Ground state of 6 logarithmic charges on the interval (−1, 1) beside 3 fixed charges

6 classical unit charges move on the interval (−1, 1), with the pair energy −ln|x − x′|. Each also has the energy U(x) = −(3/2) ln|x + 1| − (3/2) ln|x| − 3 ln|x − 1|, from a charge 3/2 fixed at −1, a charge 3/2 fixed at 0 and a charge 3 fixed at 1. Find the lowest energy E₀, and how many charges lie on each side of 0.

Bounds, including the cost of any other n, are rounded outwards (lower ones down, upper ones up). Gaps come from the printed bounds.

With the order fixed, and the number n of charges left of 0, every term is convex, so the energy lies above its tangent plane and a stationary point is that sector's minimum. Following Stieltjes, let y = Π(x − x_i). The force on x_i from the other mobile charges is y″/(2y′), and must equal U′ = −(3/2)/(x + 1) − (3/2)/x − 3/(x − 1). So (x³ − x)y″ + (12x² + 3x − 3)y′ vanishes at all 6 zeros of y, and is a multiple of y. The leading power fixes the factor as 102x + λ, with λ still free.

Moving 102xy to the left leaves a tridiagonal eigenvalue problem for λ:
1 ↦ −102x
x ↦ −90x² + 3x − 3
x² ↦ −76x³ + 6x² − 8x
x³ ↦ −60x⁴ + 9x³ − 15x²
x⁴ ↦ −42x⁵ + 12x⁴ − 24x³
x⁵ ↦ −22x⁶ + 15x⁵ − 35x⁴
x⁶ ↦ 18x⁶ − 48x⁵
The leading minors of λ minus this matrix, by the three-term recursion, are
λ
λ² − 3λ − 306
λ³ − 9λ² − 1008λ + 1836
λ⁴ − 18λ³ − 2067λ² + 14328λ + 332316
λ⁵ − 30λ⁴ − 3291λ³ + 52092λ² + 1611900λ − 6631632
λ⁶ − 45λ⁵ − 4311λ⁴ + 127917λ³ + 3869010λ² − 51872292λ − 389030040
λ⁷ − 63λ⁶ − 4557λ⁵ + 237195λ⁴ + 5041800λ³ − 176523624λ² − 1157495184λ + 14005544112

The last has 7 real roots. Each gives a y with a different n, as isolating its zeros in interval arithmetic shows, so every sector is covered. Σx and E use the unrounded zeros.
λ | Σx | zeros | n | E, at least
−53.623 | −3.256 | −0.926, −0.807, −0.65, −0.469, −0.284, −0.12 | 6 | 26.1052
−31.469 | −2.249 | −0.915, −0.779, −0.598, −0.391, −0.182, 0.616 | 5 | 20.4765
−11.874 | −1.358 | −0.902, −0.745, −0.534, −0.288, 0.417, 0.694 | 4 | 17.987261
6.797 | −0.509 | −0.885, −0.699, −0.441, 0.264, 0.512, 0.74 | 3 | 18.2611
26.994 | 0.409 | −0.859, −0.619, 0.166, 0.368, 0.579, 0.775 | 2 | 21.3183
50.024 | 1.456 | −0.804, 0.11, 0.266, 0.448, 0.633, 0.804 | 1 | 27.5147
76.151 | 2.643 | 0.078, 0.198, 0.348, 0.513, 0.678, 0.828 | 0 | 37.4073
Each sector attains its E, so 17.987261 ≤ E₀ ≤ 17.987262, with n = 4. Any other n costs at least 0.27 more. For n = 4, y ≈ x⁶ + 1.358x⁵ − 0.2740x⁴ − 0.9011x³ − 0.1610x² + 0.1182x + 0.02987.

Cluster bounds, for comparison. Averaging over all subsets of m charges, E is 30/(m(m − 1)) times the mean energy of a subset in the weaker field tU, with t = (m − 1)/5. The same equation gives a subset's minimum. The last column is the gap per pair, relative to the unit coupling.
m | t | best positions | minimum | factor | lower bound | gap
2 | 1/5 | −0.792, 0.582 | 0.42144 | 15 | 6.321 | 78%
3 | 2/5 | −0.86, −0.415, 0.604 | 2.49859 | 5 | 12.492 | 37%
4 | 3/5 | −0.861, −0.525, 0.331, 0.699 | 6.17403 | 5/2 | 15.435 | 17%
5 | 4/5 | −0.887, −0.671, −0.373, 0.382, 0.697 | 11.09959 | 3/2 | 16.649 | 8.9%